The best order of 8 unequal ions in a linear harmonic trap

8 classical particles move on the x axis: 3 of kind A (charge q = 1, trap energy 0.5x² + 0.1x), 4 of kind B (charge q = 1, trap energy 0.5x² − 0.5x) and 1 of kind C (charge q = 2, trap energy x² − 0.2x). A pair at distance r adds qq′/r. Find the order in the ground state, and enclose its energy E₀.

Bounds, including the cost of other orders, are rounded outwards (lower ones down, upper ones up), and the closest rival's energy down and its slack up. Percentages come from the printed bounds.

In a fixed order each pair energy is convex in x′ − x, so it lies above its tangent at trial positions, a constant force qq′/r². The particles then decouple. With G the net force on one from the others and the linear term, minimizing kx²/2 − Gx, where k = q, gives E ≥ E_trial − Σ (kx − G)²/(2k) for that whole order. Take AAACBBBB at −2.54, −1.71, −0.99, −0.1, 0.77, 1.44, 2.15, 2.97. For each later particle, a row gives the distance, the pair energy and the force on that particle.
A₁ | 0.83, 1.204819, 1.4516 | 1.55, 0.645161, 0.4162 | 2.44, 0.819672, 0.3359 | 3.31, 0.302115, 0.0913 | 3.98, 0.251256, 0.0631 | 4.69, 0.21322, 0.0455 | 5.51, 0.181488, 0.0329
A₂ | 0.72, 1.388889, 1.929 | 1.61, 1.242236, 0.7716 | 2.48, 0.403226, 0.1626 | 3.15, 0.31746, 0.1008 | 3.86, 0.259067, 0.0671 | 4.68, 0.213675, 0.0457
A₃ | 0.89, 2.247191, 2.5249 | 1.76, 0.568182, 0.3228 | 2.43, 0.411523, 0.1694 | 3.14, 0.318471, 0.1014 | 3.96, 0.252525, 0.0638
C₄ | 0.87, 2.298851, 2.6424 | 1.54, 1.298701, 0.8433 | 2.25, 0.888889, 0.3951 | 3.07, 0.651466, 0.2122
B₅ | 0.67, 1.492537, 2.2277 | 1.38, 0.724638, 0.5251 | 2.2, 0.454545, 0.2066
B₆ | 0.71, 1.408451, 1.9837 | 1.53, 0.653595, 0.4272
B₇ | 0.82, 1.219512, 1.4872
particle | G | kx | slack
A₁ | −2.5365 | −2.54 | 6.13×10⁻⁶
A₂ | −1.7252 | −1.71 | 0.000116
A₃ | −0.9371 | −0.99 | 0.00140
C₄ | −0.2606 | −0.2 | 0.000918
B₅ | 0.7597 | 0.77 | 5.30×10⁻⁵
B₆ | 1.4934 | 1.44 | 0.00143
B₇ | 2.1307 | 2.15 | 0.000186
B₈ | 2.9756 | 2.97 | 1.57×10⁻⁵
The rows' pair energies sum to 3.617731 + 3.824553 + 3.797892 + 5.137907 + 2.67172 + 2.062046 + 1.219512, and the trap adds 9.073850. The minimum for AAACBBBB is therefore in [31.4010, 31.4053].

trial for AAACBBBB | lower | upper | gap/E₀
equal spacing 0.8 from −2.5, matched to the equilibrium | 29.3 | 31.6 | 7.3%
equilibrium rounded to 0.1 | 30.2 | 31.5 | 4.1%
equilibrium rounded to 0.01 | 31.4010 | 31.4053 | 0.014%
equilibrium rounded to 0.001 | 31.404884 | 31.404966 | 0.00026%

The closest rival, AACABBBB, taken at −2.51, −1.66, −0.72, 0.12, 0.79, 1.46, 2.16, 2.98, has the unbalanced forces 0.023, −0.019, 0.008, −0.072, 0.104, −0.062, 0.022, −0.003, so it can't go below its energy less its slack, 31.690 − 0.011 = 31.679. Certifying all 280 orders at their equilibria, in interval arithmetic, took 0.5 s. The table has the lowest 14 and the highest two.
rank | order | spacings | E, at least
1 | AAACBBBB | 0.83, 0.72, 0.88, 0.87, 0.67, 0.71, 0.82 | 31.404960
2 | AACABBBB | 0.85, 0.94, 0.84, 0.68, 0.66, 0.70, 0.82 | 31.690
3 | AAABCBBB | 0.83, 0.71, 0.69, 0.82, 0.89, 0.72, 0.83 | 31.851
4 | AACBABBB | 0.85, 0.94, 0.85, 0.62, 0.68, 0.71, 0.82 | 32.079
5 | ACAABBBB | 1.09, 0.85, 0.65, 0.67, 0.66, 0.70, 0.82 | 32.096
6 | AABACBBB | 0.83, 0.73, 0.63, 0.83, 0.89, 0.72, 0.83 | 32.249
7 | AAABBCBB | 0.82, 0.71, 0.69, 0.64, 0.80, 0.95, 0.85 | 32.393
8 | AABCABBB | 0.84, 0.75, 0.83, 0.82, 0.69, 0.71, 0.83 | 32.42
9 | AACBBABB | 0.85, 0.95, 0.86, 0.63, 0.62, 0.72, 0.83 | 32.46
10 | ACABABBB | 1.09, 0.85, 0.66, 0.61, 0.67, 0.70, 0.82 | 32.47
11 | ABAACBBB | 0.85, 0.66, 0.65, 0.84, 0.89, 0.72, 0.83 | 32.66
12 | CAAABBBB | 0.90, 0.65, 0.64, 0.66, 0.66, 0.70, 0.82 | 32.67
13 | AABABCBB | 0.83, 0.73, 0.63, 0.65, 0.81, 0.95, 0.85 | 32.78
14 | AABCBABB | 0.84, 0.75, 0.83, 0.84, 0.63, 0.73, 0.83 | 32.82
279 | BBBBAAAC | 0.77, 0.65, 0.59, 0.56, 0.58, 0.62, 0.90 | 38.50
280 | BBBBCAAA | 0.78, 0.66, 0.61, 0.75, 0.78, 0.67, 0.78 | 38.54
The first equilibrium's energy is at most 31.404961. So 31.404960 ≤ E₀ ≤ 31.404961, and the ground state is AAACBBBB. Any other order costs at least 0.28 more, about 0.89% of E₀.